Low levels of a harmonic trap with a Gaussian dimple in six dimensions, bounded by tangent power laws

In the continuum in six dimensions, H = −½∇² + V(r) (ħ = 1, unit mass), with V(r) = r²/2 − 5e^(−2r²). A level (n,ℓ) has n radial nodes and angular momentum ℓ. Bound (0,0), (0,1), (0,2), (1,1), (0,3), (2,0), (1,2), (2,1) and (1,3), with errors relative to each level's kinetic energy.

Bounds are rounded outwards (lower ones down, upper ones up). Errors and gaps come from the printed numbers.

Here V′ = r + 20r e^(−2r²) is positive, and V″ = 1 + (20 − 80r²)e^(−2r²). If V is a convex function of h(r), each tangent c + a h lies below V and bounds every level from below, by min–max. Concavity gives upper bounds. Any contact radius t is valid. The tables round the best t, and give the tangent's a and c, the level in the potential a h, and the bound that results. Errors are measured from the middle of the node count's intervals, in the last table.

For h = r², rV″ − V′ = −80r³e^(−2r²) is negative, so V is concave in h. Then a = 0.5 + 10e^(−2t²) and c = (−5 − 10t²)e^(−2t²). The oscillator gives E ≤ c + M√(0.5a), with M = 4n + 2ℓ + 6. This is best where t³V′ = t⁴ + 20t⁴e^(−2t²) equals 0.25M².
level | M | t | a | c | level of a h | upper | error
(0,0) | 6 | 1.71 | 0.5289 | −0.099 | 3.085 | 2.99 | 13%
(0,1) | 8 | 2 | 0.50335 | −0.0151 | 4.0134 | 3.999 | 3.3%
(0,2) | 10 | 2.2 | 0.50063 | −0.0033 | 5.0031 | 5.000 | 0.87%
(1,1) | 12 | 2.4 | 0.5001 | −0.001 | 6.001 | 6.00 | 4.2%
(0,3) | 12 | 2.4 | 0.5000993 | −0.00062 | 6.00060 | 6.0000 | 0.24%
(2,0) | 14 | 2.6 | 0.5000 | −0.0001 | 7.000 | 7.00 | 8.8%
(1,2) | 14 | 2.6 | 0.50001 | −0.0001 | 7.0001 | 7.000 | 1.5%
(2,1) | 16 | 2.8 | 0.5000 | −0.00001 | 8.000 | 8.00 | 4.1%
(1,3) | 16 | 2.8 | 0.50000 | −0.00001 | 8.0000 | 8.000 | 0.49%

For h = −1/r^(3/2), rV″ + 5V′/2 = 3.5r + (70r − 80r³)e^(−2r²) is positive, so V is convex in h. Then a = 2t^(7/2) (1 + 20e^(−2t²))/3 and c = 7t²/6 + (40t²/3 − 5)e^(−2t²). By scaling, E ≥ c + 0.5ε(2a)⁴, where ε is a node-count bound for −∇² − 1/r^(3/2).
level | ε | t | a | c | level of a h | lower | error
(0,0) | −0.00062845 | 1.42 | 3.081 | 2.740 | −0.453 | 2.28 | 27%
(0,1) | −0.000074616 | 1.82 | 5.566 | 3.916 | −0.573 | 3.34 | 28%
(0,2) | −0.000015549 | 2.1 | 8.9734 | 5.153 | −0.807 | 4.34 | 25%
(1,1) | −0.00002495 | 2 | 7.593 | 4.6829 | −0.6635 | 4.01 | 59%
(0,3) | −0.0000044912 | 2.3 | 12.3077 | 6.173 | −0.824 | 5.34 | 22%
(2,0) | −0.000045079 | 1.9 | 6.39524 | 4.24323 | −0.60324 | 3.63 | 83%
(1,2) | −0.0000065197 | 2.2 | 10.54 | 5.650 | −0.644 | 5.00 | 54%
(2,1) | −0.000010162 | 2.2 | 10.542 | 5.650 | −1.004 | 4.64 | 77%
(1,3) | −0.0000021846 | 2.5 | 16.47 | 7.292 | −1.286 | 6.00 | 49%

A validated node count gives the true levels. They are shown with the gap between the best bounds above, the uncertified kinetic energy and mean radius, and the local power 1 + rV″/V′ there:
level | E between | envelope gap | ⟨T⟩ | ⟨r⟩ | power
(0,0) | 2.758 and 2.759 | 39% | 1.80 | 1.52 | 0.48
(0,1) | 3.9289 and 3.9290 | 31% | 2.11 | 1.89 | 1.78
(0,2) | 4.9779 and 4.9780 | 26% | 2.54 | 2.16 | 1.97
(1,1) | 5.866 and 5.867 | 63% | 3.16 | 2.24 | 1.98
(0,3) | 5.99289 and 5.99290 | 22% | 3.01 | 2.39 | 2.00
(2,0) | 6.674 and 6.675 | 91% | 3.69 | 2.37 | 1.99
(1,2) | 6.9477 and 6.9478 | 56% | 3.58 | 2.48 | 2.00
(2,1) | 7.827 and 7.828 | 81% | 4.16 | 2.56 | 2.00
(1,3) | 7.9800 and 7.9801 | 50% | 4.04 | 2.68 | 2.00

Of the eight steps between these levels in order of energy, the envelopes prove (0,0) < (0,1) and (0,1) < (0,2).